Anticommutation bounds for the XY model on a 3×4 grid

With Pauli matrices X, Y, Z on 12 sites, H is the sum of
3XᵢXⱼ − YᵢYⱼ on i–j = 1–2, 1–5, 2–3, 2–6, 3–4, 3–7, 4–8, 5–6, 5–9, 6–7, 6–10, 7–8, 7–11, 8–12, 9–10, 10–11, 11–12
Bound its lowest eigenvalue E₀.

Bounds, including those on the stars' eigenvalues, are rounded outwards (lower ones down, upper ones up). Percentages come from the printed bounds.

The 34 terms alone give E₀ ≥ −17×3 − 17×1 = −68. If strings P anticommute in pairs, (Σ cP)² = Σ c². Split H into such groups, and add up their minima:
  3X₁X₂ − Y₁Y₅ ≥ −√10
  −Y₁Y₂ + 3X₁X₅ ≥ −√10
  3X₂X₃ − Y₃Y₇ ≥ −√10
  −Y₂Y₃ + 3X₂X₆ ≥ −√10
  −Y₂Y₆ + 3X₆X₇ ≥ −√10
  3X₃X₄ − Y₄Y₈ ≥ −√10
  −Y₃Y₄ + 3X₄X₈ ≥ −√10
  3X₃X₇ − Y₇Y₁₁ ≥ −√10
  3X₅X₆ − Y₅Y₉ ≥ −√10
  −Y₅Y₆ + 3X₅X₉ ≥ −√10
  −Y₆Y₇ + 3X₇X₈ ≥ −√10
  3X₆X₁₀ − Y₉Y₁₀ ≥ −√10
  −Y₆Y₁₀ + 3X₁₀X₁₁ ≥ −√10
  −Y₇Y₈ + 3X₇X₁₁ ≥ −√10
  3X₈X₁₂ − Y₁₁Y₁₂ ≥ −√10
  −Y₈Y₁₂ + 3X₁₁X₁₂ ≥ −√10
  3X₉X₁₀ − Y₁₀Y₁₁ ≥ −√10
So E₀ ≥ −17×√10 ≥ −53.759.

Or split H into stars, each with half of each of one site's bonds. Their lowest eigenvalues are at least −3.163 for {1,4,9,12}, −4.646 for {2,3,5,8,10,11} and −6.114 for {6,7}, so E₀ ≥ −52.756.

From above, take a stabilizer state with X₁X₂ = X₁X₅ = X₂X₃ = X₂X₆ = X₃X₄ = X₃X₇ = X₄X₈ = X₅X₉ = X₆X₁₀ = X₇X₁₁ = X₈X₁₂ = −1. Then X₅X₆ = X₁X₂·X₁X₅·X₂X₆ = −1, X₆X₇ = X₂X₃·X₂X₆·X₃X₇ = −1, X₇X₈ = X₃X₄·X₃X₇·X₄X₈ = −1, X₉X₁₀ = X₁X₂·X₁X₅·X₂X₆·X₅X₉·X₆X₁₀ = −1, X₁₀X₁₁ = X₂X₃·X₂X₆·X₃X₇·X₆X₁₀·X₇X₁₁ = −1 and X₁₁X₁₂ = X₃X₄·X₃X₇·X₄X₈·X₇X₁₁·X₈X₁₂ = −1. The other 17 terms average 0, as each anticommutes with one of these (Y₁Y₂ with X₁X₅, Y₁Y₅ with X₁X₂, Y₂Y₃ with X₁X₂, Y₂Y₆ with X₁X₂, Y₃Y₄ with X₂X₃, Y₃Y₇ with X₂X₃, Y₄Y₈ with X₃X₄, Y₅Y₆ with X₁X₅, …). So E₀ ≤ −17×3 = −51.

A Lanczos vector on 4096 states certifies E₀ ≤ −51.76837. Relative to that upper bound, the groups are 3.8% off, the stars 1.9% and the stabilizer state 1.5%. A moment bound minimizes ⟨H⟩ requiring only ⟨O†O⟩ ≥ 0, for O in the span of 1 and:
  the 36 single Paulis (66 moments after symmetry): no gain over −68
  the 34 terms, knowing only which anticommute (Lovász): E₀ ≥ −53.759, 3.8% off
  the terms, with their true products (143 moments): E₀ ≥ −53.759, 3.8% off
  + all strings on a site or bond (618 moments, 0.5 s): E₀ ≥ −51.986, 0.42% off
  + products of touching terms (1386 moments, 4 s): E₀ ≥ −51.7756, 0.014% off

Uncertified means of each type of term:
term | Lovász | last relaxation | a ground state
XX | −0.949 | −0.984 | −0.984
YY | 0.316 | 0.094 | 0.092